Free energy of a spin-3/2 Heisenberg cluster of six sites

Quantum spins a, b, c, d, e, f of size 3/2 have H = ΣJ S·S′ = a·b + a·d + a·e + a·f − 2 (b·c + c·d + c·f + d·e). With ħ and Boltzmann's constant 1, bound F = −T ln Z at T = 8.

Bounds are rounded outwards (lower ones down, upper ones up), and the gaps between them come from the printed numbers.

There are 4⁶ = 4096 states. With X = S(S + 1) = 15/4, the means mₙ of Hⁿ over them are m₁ = 0, m₂ = ΣJ²XX′/3 = (4×(15/4)² + 4×4×(15/4)²)/3 = 375/4 and, with one triangle, ade, m₃ = (2/3)ΣΠ(JX) − ΣJ³XX′/6 = (2/3)(−3375/32) − (−1575/4)/6 = −75/16. Exact integer traces give the next ones as 808905/32, −635325/32, 1340445675/128, −5544578445/256.

Adding angular momenta, a·(b + d + e + f) ≥ −21/2, −2 c·(b + f) ≥ −9 and −2 d·(c + e) ≥ −9, so H ≥ −57/2. Likewise a·(b + d + e + f) ≤ 9, −2 c·(b + f) ≤ 12 and −2 d·(c + e) ≤ 12, so H ≤ 33.

Z/4096 is the mean over the spectrum of φ(x) = exp(−(1/8)x), whose derivatives alternate in sign. A Gauss, Radau or Lobatto rule replaces the spectrum by a few weighted nodes with the same first K moments. It fixes none, one or both of those two ends as nodes, and the others are the roots of an orthogonal polynomial. By Hermite's remainder it overestimates Z if it has a node at −57/2, and otherwise underestimates it.
K = 2: Radau gives (125/1208) φ(−57/2) + 0.8965 φ(125/38) ≈ 3.648 + 0.594, so F ≥ −78.103.
   Radau gives 0.92074 φ(−125/44) + (125/1577) φ(33) ≈ 1.3133 + 0.0013, so F ≤ −68.730.
K = 3: Lobatto gives 0.06188 φ(−57/2) + 0.8984 φ(0.5038) + 0.03973 φ(33) ≈ 2.1813 + 0.8436 + 0.0006, so F ≥ −75.399.
   Gauss, from the roots of 20x² + x − 1875, gives 0.49871 φ(−9.7075) + 0.5013 φ(9.657) ≈ 1.6782 + 0.1499, so F ≤ −71.368.
K = 4: Radau, from the roots of 127480x² − 884764x − 9019875, gives 0.02448 φ(−57/2) + 0.6354 φ(−5.629) + 0.3401 φ(12.57) ≈ 0.863 + 1.284 + 0.071, so F ≥ −72.915.
   Radau, from the roots of 531680x² + 3122116x − 41050875, gives 0.361290 φ(−12.2006) + 0.6250 φ(6.328) + 0.01372 φ(33) ≈ 1.6603 + 0.2834 + 0.0002, so F ≤ −71.859.
K = 5: Lobatto, from the roots of x² − 1.5565x − 73.467, gives 0.0170240 φ(−57/2) + 0.51763 φ(−7.8283) + 0.458135 φ(9.3848) + 0.00720863 φ(33) ≈ 0.600 + 1.377 + 0.142 + 0.0001, so F ≥ −72.551.
   Gauss, from the roots of x³ + 1.10077x² − 269.580x − 98.5095, gives 0.1627338 φ(−16.79904) + 0.65226 φ(−0.36505) + 0.1850 φ(16.06) ≈ 1.3288 + 0.6827 + 0.0248, so F ≤ −72.231.
K = 6: Radau, from the roots of x³ − 9.67846x² − 194.768x + 664.177, gives 0.009996 φ(−57/2) + 0.30413 φ(−11.737) + 0.5719 φ(3.088) + 0.1140 φ(18.33) ≈ 0.3524 + 1.3189 + 0.3888 + 0.0115, so F ≥ −72.369.
   Radau, from the roots of x³ + 8.91307x² − 223.705x − 701.695, gives 0.10724 φ(−18.819) + 0.60366 φ(−2.9095) + 0.28566 φ(12.815) + 0.003440 φ(33) ≈ 1.1271 + 0.8684 + 0.0576 + 0.0001, so F ≤ −72.297.

Twenty traces took 15 s. Gaps are relative to −T ln 4096 − F, which is 5.79 at the last row's midpoint, and K = 11 is skipped.
K | F ≥ | F ≤ | gap
6 | −72.369 | −72.297 | 1.2%
7 | −72.346 | −72.329 | 0.29%
8 | −72.3370 | −72.3338 | 0.055%
9 | −72.33606 | −72.33551 | 0.0095%
10 | −72.335776 | −72.335687 | 0.0015%
12 | −72.3357450 | −72.3357432 | 3.1×10⁻⁵%
For the lower bound at K = 6, the bond-by-bond floor −33 gives −72.394, and the floor −28.31 from a certified diagonalization gives −72.368.

The susceptibility has χT = tr M²e^(−H/T)/Z, with M = ΣSᶻ. The same rules bound that trace, on the spectrum weighted by M², and it is divided by the opposite bound on Z. The mean of M² over all states is ΣX/3 = 15/2, that of M²H is (2/9)ΣJXX′ = −25/2, and higher powers of H give 6125/8, −99295/32, 14202525/64, −181975395/128. With K = 12:
T | F ≥ | F ≤ | χT ≥ | χT ≤
32 | −267.633 | −267.632 | 7.918 | 7.919
16 | −136.008 | −136.007 | 8.383 | 8.384
8 | −72.336 | −72.335 | 9.390 | 9.391
4 | −44.269 | −44.267 | 11.244 | 11.253
2 | −34.29 | −34.16 | 12.36 | 13.78